Stark shift of 2-acetylpyrrole at 60 kV/cm

Treat 2-acetylpyrrole (SMILES CC(=O)c1ccc[nH]1), with the dihedral O–C–C–N near 0°, as a rigid rotor with principal axes a, b and c, ignoring nuclear spin and any torsion or inversion (whose tunnelling can average away a component of a real dipole). Its calculated dipole (B3LYP/def2-SVPD) is 1.88 D along the a axis and 1.21 D along the b axis. With no angular momentum about the field, a state is a function of the field's direction n = (x, y, z) in the frame (a, b, c). In GHz, with its rounded rotational constants, a coupling of 0.5034 per D·kV/cm and L = −i n×∇ on the unit sphere,

H = 4.82 L_x² + 1.59 L_y² + 1.2 L_z² − 56.8x − 36.5y.

Bound its lowest eigenvalue E, and how well 60 kV/cm orients the dipole. All claims are about this model, not about experiment.

Bounds, including derived ones and any figure marked "at least", are rounded outwards (lower ones down, upper ones up), and the field term's minimum is rounded down. Gaps and percentages come from the printed bounds.

The field term alone gives E ≥ −67.5166. To use the kinetic energy, take Barta's bound E ≥ min Hψ/ψ with ψ = exp(k·n). The linear part of this local energy is (2.79k_x − 56.8)x + (6.02k_y − 36.5)y, when k_z = 0, and the rest is −4.82(n×k)_x² − 1.59(n×k)_y² − 1.2(n×k)_z². Cancelling the linear part, with k ≈ (20.4, 6.06, 0), proves E ≥ −837, worse than before. The better choice k = (3.2, 1.7, 0) has

Hψ/ψ ≈ −47.872x − 26.266y − 3.468x² + 13.056xy − 12.288y² − 30.211z².

Add 30.22(x² + y² + z² − 1), which is zero, and complete the squares:

26.75(x + 0.244y − 0.8947)² + 16.34(y − 0.4463)² + 0.0086z² − 54.891.

Done in exact fractions, this gives E ≥ −54.90.

From above, k = (3.9, 2.05, 0) has |⟨n⟩| = coth 2|k| − 1/(2|k|) = 0.886517, with |k| = 4.40596, and energy (0.886517/4.40596)(1.395·3.9² + 3.01·2.05² − 56.8·3.9 − 36.5·2.05). Hence E ≤ −52.81.

For a convergent ladder, keep the spherical harmonics up to J, and within the rest replace the field term by its minimum, about −67.5166. That lowers H and leaves only shell J + 1 coupled; higher shells lie above 1.2(J + 2)(J + 3) − 67.5166. At J = 0 the coupled levels solve E = −56.8²/[3(−64.73 − E)] − 36.5²/[3(−61.50 − E)], the rest of shell 1 lies at −61.11, and the bound is the least of all these.

J | lower | Ritz (upper) | gap/|E| | time
0 | −83 | 0 | 157% | 6 ms
1 | −78 | −37 | 77% | 5 ms
2 | −70 | −48 | 42% | 6 ms
3 | −59.7 | −51.8 | 15% | 7 ms
4 | −53.66 | −52.72 | 1.8% | 8 ms
5 | −52.969 | −52.901 | 0.13% | 9 ms
6 | −52.9280 | −52.9236 | 0.0083% | 10 ms
7 | −52.92580 | −52.92556 | 0.00045% | 10 ms
8 | −52.925700 | −52.925690 | 1.9×10⁻⁵% | 20 ms
9 | −52.925697 | −52.925695 | 3.8×10⁻⁶% | 30 ms

So the exponentials miss E by 3.7% from below and 0.22% from above, and the ladder passes them at J = 4 and J = 5. Second-order perturbation theory, −(56.8²/2.79 + 36.5²/6.02)/3 = −459, is too low by at least 400. Harmonic libration about the field, with quanta 12.73 and 18.50, gives half their sum less 67.5166, or −51.9, too high by at least 1.0. Taken alone, the dipole along a gives [−44.933, −44.932] and the dipole along b gives [−23.597, −23.596]; their sum is too low by at least 15.

E is concave in the field, and its slope against the relative field is −√(56.8² + 36.5²)⟨cos⟩, for the angle between dipole and field. At 59.4 and 60.6 kV/cm it is at least −52.32894 and −53.52285, against at most −52.92569 midway. So (−52.32894 + 52.92569)/0.01 ≤ √(56.8² + 36.5²)⟨cos⟩ ≤ (−52.92569 + 53.52285)/0.01, and for 2-acetylpyrrole ⟨cos⟩ lies in [0.88385, 0.88447]. The last Ritz state has ⟨n⟩ = (0.782, 0.418, 0), uncertified, for a dipole along (0.841, 0.541, 0). The next eigenvalue of this H, 2.79 above E without a field, lies in [−38.70345, −38.70343] by the last row's matrices, which is 14.2222 to 14.2223 above it.

Gaps and ratios use the printed bounds unless stated. Intermediate decimals and uncertified values are each rounded from full precision. The comparisons with E use the table's best bounds, which are tighter than the worked exponentials'.